The first gap of a non-separable two-dimensional optical lattice, without searching the zone

An atom in the infinite continuum has H = −(∂x² + 0.75∂y²) + V, of period 2π in each coordinate, with

V = −0.6 C₁ − 0.6 C₂ − 0.1 C₃
C₁ = cos x
C₂ = cos y
C₃ = cos x cos y

All quantities are dimensionless, and Eₙ(k) is the nth Bloch level. Bound Δ = min E₂(k) − max E₁(k).

Bounds are rounded outwards (lower ones down, upper ones up). Percentages and bounds on Δ come from the printed numbers.

First compare with separable potentials. For factors in [−1, 1], a product falls short of 1 by at most the sum of their shortfalls, and is at most the mean of their squares. Both bounds are exact at the origin:

−1 + cos x + cos y ≤ C₃ ≤ 1/2 + (1/4) cos 2x + (1/4) cos 2y
V ≥ V₋ = −0.05 − 0.6 cos x − 0.025 cos 2x − 0.6 cos y − 0.025 cos 2y
V ≤ V₊ = 0.1 − 0.7 cos x − 0.7 cos y

Their bands are sums of one-dimensional bands, whose edges are periodic or antiperiodic levels. Leaving out the constants:

axis | V₋: band 1 starts above | V₋: band 2 starts above | V₊: band 1 ends below
x | −0.161 | 0.502 | −0.151
y | −0.200 | 0.420 | −0.227

So E₁ ≤ 0.1 − 0.151 − 0.227 = −0.278 and, exciting along y, E₂ ≥ −0.05 − 0.161 + 0.42 = 0.209. That proves Δ ≥ 0.487.

Next put walls at x, y = ±π. Every Bloch state is allowed by free (Neumann) walls, and every state within hard (Dirichlet) walls obeys any Bloch condition. So at all k, E₂ is at least the second free level N₂, and E₁ at most the first hard level D₁. The box's states separate by parity. Term by term, V ≥ v = −(0.6×1 + 0.6×1 + 0.1×1) = −1.3.

The factor cosⁿ(x/2) vanishes on the walls, and has ⟨−∂x²⟩ = n²/(8n − 4) and ⟨cos hx⟩ = n!²/[(n − h)!(n + h)!]. The product with n = 2 and 2 has kinetic energy 1/3 + 1/4, and ⟨C₁⟩ = 2/3, ⟨C₂⟩ = 2/3 and ⟨C₃⟩ = 4/9. So D₁ ≤ −0.261.

N₂ is the least of the second all-even free level and the other parities' lowest ones. To see how one is bounded, take the lowest that is odd only in y.

function | kinetic energy t | mean square
f₁ = sin(y/2) | 0.1875 | 1/2
f₂ = cos x sin(y/2) | 1.1875 | 1/4
f₃ = sin(3y/2) | 1.6875 | 1/2
f₄ = cos x sin(3y/2) | 2.6875 | 1/4
f₅ = cos 2x sin(y/2) | 4.1875 | 1/4
f₆ = cos 2x sin(3y/2) | 5.6875 | 1/4

C₁f₁ = f₂
C₂f₁ = −(1/2) f₁ + (1/2) f₃
C₃f₁ = −(1/2) f₂ + (1/2) f₄
Vf₁ = 0.3 f₁ − 0.55 f₂ − 0.3 f₃ − 0.05 f₄
C₁f₂ = (1/2) f₁ + (1/2) f₅
C₂f₂ = −(1/2) f₂ + (1/2) f₄
C₃f₂ = −(1/4) f₁ + (1/4) f₃ − (1/4) f₅ + (1/4) f₆
Vf₂ = −0.275 f₁ + 0.3 f₂ − 0.025 f₃ − 0.3 f₄ − 0.275 f₅ − 0.025 f₆

Orthogonal to f₁ and f₂, H ≥ t + v ≥ 1.6875 − 1.3 = 0.3875. So E = 0.06 is a lower bound if the Schur complement of H − E on f₁ and f₂ is nonnegative. Each other function lowers that by at most the product of its couplings over t + v − E, which leaves 1/2 × [[a, b], [b, c]], with
a = 0.4275 − 0.09/0.3275 − 0.00125/1.3275 ≥ 0.151
c = 0.71375 − 0.000625/0.3275 − 0.045/1.3275 − 0.0378125/2.8275 − 0.0003125/4.3275 ≥ 0.664
|b| = |−0.275 − 0.0075/0.3275 − 0.0075/1.3275| ≤ 0.304
As a > 0 and ac ≥ b², this level is at least 0.06. That is no better than the 0.209 from V₋.

In large bases of sines and cosines, Ritz's method and a Schur complement, with V ≥ −1.3 on the omitted functions, give:

walls | first function | its energy | lowest level | second level
free | 1 | 0 | [−0.383, −0.382] | [0.762, 0.763]
free | sin(y/2) | 0.4875 | [0.26750, 0.26751] | –
free | sin(x/2) | 0.55 | [0.318, 0.319] | –
free | sin(x/2) sin(y/2) | 1.0125 | [0.905, 0.906] | –
hard | cos(x/2) cos(y/2) | −0.1875 | [−0.29126, −0.29125] | –

So N₂ ≥ 0.26750, from the sin(y/2) level, D₁ ≤ −0.29125, and Δ ≥ 0.55875. Conversely, E₂ ≤ 0.26751 at k = (0, 1/2) and E₁ ≥ −0.29126 at (1/2, 1/2), so Δ ≤ 0.55877. Reflected in the walls, a box's states are Bloch states, and here the walls lose nothing within the precision. Smaller bases, with at least one function for each level, fall short of that upper bound on Δ as follows.

kinetic energy up to | free functions | N₂ ≥ | D₁ ≤ | Δ ≥ | relative shortfall | time
1 | 7 | −0.34 | −0.18 | −0.16 | 129% | 34 ms
2.5 | 13 | 0.240 | −0.287 | 0.527 | 5.7% | 47 ms
5 | 24 | 0.26728 | −0.29087 | 0.55815 | 0.11% | 24 ms
10 | 44 | 0.26750 | −0.29125 | 0.55875 | 0.0036% | 29 ms

Moving one pair of walls to 0 and 2π gives N₂ ≥ −0.321 and D₁ ≤ 0.357 for x; N₂ ≥ −0.352 and D₁ ≤ 0.341 for y. Each of these fails to separate the bands.